Ground state of 7 logarithmic charges on the interval (0, 1) beside 2 fixed charges

7 classical unit charges move on the interval (0, 1), with the pair energy −ln|x − x′|. Each also has the energy U(x) = −3 ln|x| − 5 ln|x − 1|, from a charge 3 fixed at 0 and a charge 5 fixed at 1. Find the lowest energy E₀, and how close small clusters come to it from below.

Bounds are rounded outwards (lower ones down, upper ones up). Gaps come from the printed bounds.

With the order fixed, every term is convex, so the energy lies above its tangent plane and a stationary point is that sector's minimum. Following Stieltjes, let y = Π(x − x_i). The force on x_i from the other mobile charges is y″/(2y′), and must equal U′ = −3/x − 5/(x − 1). So (x² − x)y″ + (16x − 6)y′ vanishes at all 7 zeros of y, and is a multiple of y. The leading power fixes the factor as 154.

The operator acts as x ↦ 16x − 6, x² ↦ 34x² − 14x, x³ ↦ 54x³ − 24x², x⁴ ↦ 76x⁴ − 36x³, x⁵ ↦ 100x⁵ − 50x⁴, x⁶ ↦ 126x⁶ − 66x⁵, x⁷ ↦ 154x⁷ − 84x⁶. Matching powers from the top, each coefficient is the one before times −3, −11/9, −25/39, −9/25, −1/5, −7/69, −3/77, so y is proportional to the shifted Jacobi polynomial 13455x⁷ − 40365x⁶ + 49335x⁵ − 31625x⁴ + 11385x³ − 2277x² + 231x − 9, with zeros at 0.099, 0.191, 0.298, 0.416, 0.54, 0.666, 0.789.

The energy needs only symmetric functions. The discriminant Π(x_i − x_j)² is 2⁶·3⁻¹³·5⁻⁴·13⁻⁷·23⁻⁷, while |y(0)| = 5⁻¹·13⁻¹·23⁻¹ and |y(1)| = 2·3⁻²·23⁻¹. So
E₀ = −8 ln 2 + 16.5 ln 3 + 5 ln 5 + 6.5 ln 13 + 11.5 ln 23,
which lies between 73.359469 and 73.359470.

Cluster bounds, for comparison. Averaging over all subsets of m charges, E is 42/(m(m − 1)) times the mean energy of a subset in the weaker field tU, with t = (m − 1)/6. The same equation gives a subset's minimum. The last column is the gap per pair, relative to the unit coupling.
m | t | polynomial | best positions | minimum | factor | lower bound | gap
2 | 1/6 | 77x² − 66x + 9 | 0.17, 0.687 | 2.85664 | 21 | 59.989 | 64%
3 | 1/3 | 1925x³ − 2475x² + 891x − 81 | 0.138, 0.416, 0.732 | 9.46110 | 7 | 66.227 | 34%
4 | 1/2 | 1001x⁴ − 1716x³ + 990x² − 220x + 15 | 0.122, 0.307, 0.53, 0.756 | 19.78308 | 7/2 | 69.240 | 20%
5 | 2/3 | 959035x⁵ − 2055075x⁴ + 1628550x³ − 586278x² + 93555x − 5103 | 0.112, 0.25, 0.416, 0.595, 0.771 | 33.85908 | 21/10 | 71.104 | 11%
6 | 5/6 | … | 0.105, 0.215, 0.345, 0.489, 0.637, 0.781 | 51.71256 | 7/5 | 72.397 | 4.6%